The saturation field of the Hubbard model on the Kekulé honeycomb lattice

Spin-½ electrons move on an infinite two-dimensional lattice with sites A, B, C, D, E and F in each cell. Each cell's bonds, with the far end's cell offset in brackets, are of two types:
  α (in hexagons): A–B, A–F, B–C, C–D, D–E, E–F, with t = 1
  β (between hexagons): A–D(1,0), B–E(0,1), F–C(1,−1), with t = 0.7
Each site has three bonds.

  H = −Σ_bonds t T_ij + Σ_sites U d_i,

with T_ij = Σ_σ (c†_iσ c_jσ + h.c.), n_i = n_i↑ + n_i↓ and d_i = n_i↑ n_i↓. Here U = 6. There is n = 1 electron per site. A field adds −ω times the total Sᶻ. What is the least ω = ω_c at which the state with all spins up is a ground state?

Bounds are rounded outwards (lower ones down, upper ones up), and Lanczos's values of Δ up. Percentages come from the printed bounds.

A lower bound on ω_c. The polarized state cannot hop, and is an eigenstate of H with energy 0 per site. If one flipped spin changes H by Δ, a dilute gas of them wins for ω < −Δ. Apply S⁻_A − S⁻_B + S⁻_C − S⁻_D + S⁻_E − S⁻_F, summed over the cells R with phase exp(ik·R) at k = (0, 0). Lanczos's recursion from this state has the diagonal elements 0, 6, 6, 6, 6 and squared couplings 9.96, 528/83, ≈9.9743, ≈4.8886. Numbers marked ≈ are rounded from exact fractions, which the later steps use. Two vectors give Δ = 3 − √(9 + 9.96) ≤ −1.3543, and further ones −1.4978, −1.5309 and −1.5347.
A larger basis has every configuration, up to translation, that H reaches in a few steps from a flip within one site. With 114 of them, the lowest Δ is about −1.531 at k = (0, 0), −1.475 at (0, π/2), −1.363 at (0, π), −1.457 at (π/3, −π/3), −1.330 at (2π/3, −2π/3), −1.434 at (2π/3, 2π/3) and −1.378 at (π, π/2). At k = (0, 0) the proved bounds are:
steps | configurations | ω_c is at least
1 | 24 | 1.3543
2 | 60 | 1.4981
3 | 114 | 1.5309
4 | 186 | 1.5349
6 | 384 | 1.5359
Going on to 816 configurations adds nothing at this precision.
The flip can also fall apart. A hole at k = (0, 0) changes H by at most −2.7000, and a distant down electron at k = (0, 0) by at most 3.3000, which together prove nothing.

An upper bound. Spread the terms of one cell of H − ωSᶻ − μ Σ n_i over equivalent places in a cluster operator h, or in several (I, II, …). The whole is then a positive sum of symmetric copies of these, so if all spins up is lowest in each, it is an exact ground state. The table has the least ω for which this was proved, with each type of term's total shared equally and with the shares optimized. In equal sharing, each of several clusters counts once for every symmetric copy that it has per cell. All sites are equivalent. Sites are named by position, so B10 is site B of cell (1,0).
row | sites | bonds | equal weights | optimized | excess over 1.5359 | seconds
(a) | A00 B00; A00 D10 | 1α; 1β | 3.709 | 3.178 | 107% | <0.1
(b) | A00 B00 E01 | 1α 1β | 3.878 | 2.549 | 66% | 0.1
(c) | A00 B00 C00 E01 | 2α 1β | 3.384 | 2.147 | 40% | 0.1
(d) | A00 B00 C00 D00 E01 | 3α 1β | 3.125 | 1.999 | 30% | 0.4
(e) | A00 B00 E01 F01 C10 D10 | 3α 3β | 2.323 | 2.323 | 51% | 0.4
(f) | A00 B00 C00 D01 E01 F01 | 4α 1β | 3.602 | 1.915 | 25% | 0.6
(g) | A00 B00 C00 D00 E00 F00 E01 | 6α 1β | 3.259 | 1.912 | 24% | 3
(h) | A00 B00 C00 D00 D01 E01 F01 | 5α 1β | 3.968 | 1.838 | 20% | 3

Row (a), with sites numbered from 1 as listed, has bonds α 12 in I and β 12 in II. At ω = 3.18 and μ = 1.372, take
  h on I = −6 T_12 + 26.666(d_1 + d_2)/2 − 5.514(n_1 + n_2)/2 − 14.132(Sᶻ_1 + Sᶻ_2)/2.
  h on II = −2.1 T_12 + 9.334(d_1 + d_2)/2 − 2.718(n_1 + n_2)/2 − 4.948(Sᶻ_1 + Sᶻ_2)/2.
All spins up has −12.58 and −5.192. With Sᶻ lower by ½, 1, 3/2, … the lowest levels exceed that by about 0.29, 0.005, 7.36, 14.13 on I; 0.50, 0.003, 2.97, 4.95 on II. So ω_c ≤ 3.18. The table's 3.178 has a separate certificate, not shown, with less rounded coefficients.

Row (b) has bonds α 12, β 23. At ω = 2.55 and μ = 3, take
  h = −6 T_12 − 2.1 T_23 + 10.792 d_1 + 26.085 d_2 − 0.877 d_3 − 5.396 n_1 − 13.043 n_2 + 0.439 n_3 − 6.071 Sᶻ_1 − 7.649 Sᶻ_2 − 1.58 Sᶻ_3.
All spins up has −25.65. The levels exceed that by about 0.0009, 0.003, 0.79, 2.03, 12.95, 15.30. So ω_c ≤ 2.55. The table's 2.549 has a separate certificate.

Row (d) has bonds α 12 23 34, β 25. At ω = 2 and μ = 3, take
  h = −2.071 T_12 − 3.064 T_23 − 0.865 T_34 − 2.1 T_25 + 2.439 d_1 + 22.658 d_2 + 8.774 d_3 − 0.363 d_4 + 2.492 d_5 − 1.22 n_1 − 11.329 n_2 − 4.387 n_3 + 0.182 n_4 − 1.246 n_5 − 1.502 Sᶻ_1 − 5.327 Sᶻ_2 − 2.967 Sᶻ_3 − 0.672 Sᶻ_4 − 1.532 Sᶻ_5.
All spins up has −24. The levels exceed that by about 0.001, 0.002, 0.12, 0.46, 1.38, 1.70, 3.29, 4.01, 10.98, 12.00. So ω_c ≤ 2. The table's 1.999 has a separate certificate.

Row (f) has bonds α 12 23 45 56, β 25. At ω = 1.92 and μ = 2.798, take
  h = −6(T_12 + T_23 + T_45 + T_56)/4 − 2.1 T_25 + 6.16(d_1 + d_3 + d_4 + d_6)/4 + 29.84(d_2 + d_5)/2 − 2.273(n_1 + n_3 + n_4 + n_6)/4 − 14.515(n_2 + n_5)/2 − 4.572(Sᶻ_1 + Sᶻ_3 + Sᶻ_4 + Sᶻ_6)/4 − 6.948(Sᶻ_2 + Sᶻ_5)/2.
All spins up has −22.548. The levels exceed that by about 0.44, 0.005, 0.48, 0.36, 1.13, 1.25, 2.04, 2.18, 5.02, 5.89, 10.50, 11.52. So ω_c ≤ 1.92. The table's 1.915 has a separate certificate.

Row (h) is best, and equal weights reach only 2.323. Result: 1.5359 ≤ ω_c ≤ 1.838. So no larger complex can lie more than 0.3021 per flip below the best of the trial states. The upper bound comes from row (h), by a separate certificate that is not shown.